Bounds on the charge gap of an acyclic C₁₀H₁₂ non-Kekulé diradical in the Hubbard model

The molecule is C₁₀H₁₂, with the SMILES [CH2]C([CH2])=CC(C=C)=CC=C. Its 10 carbons, numbered in that order, have one π orbital each, and the nine bonds are 1–2–3, 4–5–6–7, 8–9–10, 2–4 and 5–8. The Hamiltonian is H = −t Σ hᵢⱼ + U Σ nᵢ↑nᵢ↓, where hᵢⱼ = Σσ (c†ᵢσ cⱼσ + h.c.) hops along a bond. Here t = 1 and U = 1, so energies are in units of t.

E(N) is the lowest energy of this finite lattice model with N π electrons and any spin. We bound Δ = E(11) + E(9) − 2E(10), the model's ionization energy less its electron affinity.

Bounds are rounded outwards (lower ones down, upper ones up). Differences and percentages come from the printed numbers.

The Hückel levels are ±2.1010, ±1.6180, ±1.2593, ±0.6180 and 0 (twice), so 10 free electrons leave an open shell, with two in the two orbitals at 0. The graph is bipartite, so particle–hole symmetry gives E(11) = E(9) + 1.

energy | N = 9 | N = 10 | N = 11 | second difference
free electrons | −11.1926 | −11.1926 | −11.1926 | 0.0000
least interaction energy | 0 | 0 | 1 | 1
best determinant found (upper bounds) | −9.281 | −8.950 | −8.281 | 0.338
Lanczos vector (upper bounds) | −9.457 | −9.115 | −8.457 | 0.316

The Lanczos vectors have spins 1/2, 1 and 1/2. To prove Δ > 0, lower bounds on E(9) and E(11) must add up to more than 2×(−9.115) = −18.230. For each N we minimize ⟨H⟩ over moments for which ⟨A†B⟩ is a positive semidefinite matrix and ⟨A†(Σnᵢ − N)⟩ = 0, averaging over the symmetry (1↔3), and verify the dual solution in interval arithmetic. For N = 9 and 11 every multiplet has a member with total Sᶻ = ½, so that is fixed too. Rung 0 draws A and B from 1, cᵢσ, nᵢ, nᵢ↑nᵢ↓, cᵢ↑cᵢ↓ and the spins Sᵢ, and each later rung adds a family, all together with adjoints, spin-rotated images and i ↔ j.

rung | added | most moments | seconds | E(9) ≥ | E(10) ≥ | E(11) ≥ | Δ ≥ | Δ ≤
0 | – | 505 | 0.7 | −11.193 | −11.193 | −10.193 | −3.156 | 4.472
1 | nᵢ↓cᵢ↑ on the 10 atoms | 725 | 0.9 | −9.660 | −9.408 | −8.660 | −0.090 | 0.902
2 | Sᶻᵢcⱼ↑ + S⁻ᵢcⱼ↓ on the 9 bonds | 1420 | 4.2 | −9.548 | −9.218 | −8.548 | 0.134 | 0.522
3 | Sᶻᵢcₖ↑ + S⁻ᵢcₖ↓ on the 10 pairs i, k two bonds apart | 2655 | 20 | −9.497 | −9.177 | −8.497 | 0.236 | 0.440
4 | c†ᵢσ cⱼσ′ and cᵢσ cⱼσ′ on the 9 bonds | 3496 | 44 | −9.494 | −9.173 | −8.494 | 0.242 | 0.432

Rung 2 is the first to prove Δ > 0. By the last, 10 electrons are favoured over both 9 and 11 for every chemical potential between −9.115 + 9.494 = 0.379 and −8.494 + 9.115 = 0.621. The last brackets on the three energies are 0.037, 0.058 and 0.037 wide, which makes that on Δ 0.190 wide, or 60% of the trial states' |Δ|.

Rung 3 gives these bounds when it is told less about the sector.

rung 3 with | E(9) ≥ | E(10) ≥ | E(11) ≥ | Δ ≥ | Δ ≤
no condition on Sᶻ | −9.508 | −9.177 | −8.508 | 0.214 | 0.440
only ⟨Σnᵢ⟩ = N | −9.508 | −9.177 | −8.508 | 0.214 | 0.440

These are some of the last rung's uncertified moments, with the symmetry-averaged trial states' in brackets.

moment | N = 9 | N = 10 | N = 11
⟨n₁⟩ | 0.907 (0.931) | 1.000 (1.000) | 1.093 (1.069)
⟨n₂⟩ | 0.969 (0.977) | 1.000 (1.000) | 1.032 (1.023)
⟨n₄⟩ | 0.784 (0.752) | 1.000 (1.000) | 1.216 (1.248)
⟨n₅⟩ | 0.948 (0.953) | 1.000 (1.000) | 1.052 (1.047)
⟨n₆⟩ | 0.994 (0.998) | 1.000 (1.000) | 1.006 (1.002)
⟨n₇⟩ | 0.966 (0.974) | 1.000 (1.000) | 1.034 (1.026)
⟨n₈⟩ | 0.779 (0.753) | 1.000 (1.000) | 1.221 (1.247)
Σ⟨nᵢ↑nᵢ↓⟩ | 1.476 (1.538) | 1.819 (1.879) | 2.476 (2.538)

For other values of U rung 2 gives:

U | E(9) | E(10) | E(11) | Δ ≥ | trial Δ | Δ ≤
2 | [−8.328, −8.099] | [−7.648, −7.431] | [−6.328, −6.099] | 0.206 | 0.664 | 1.098
4 | [−6.728, −6.262] | [−5.491, −5.107] | [−2.728, −2.262] | 0.758 | 1.690 | 2.458
8 | [−5.165, −4.519] | [−3.316, −2.931] | [2.835, 3.481] | 3.532 | 4.824 | 5.594
16 | [−4.057, −3.369] | [−1.771, −1.528] | [11.943, 12.631] | 10.942 | 12.318 | 12.804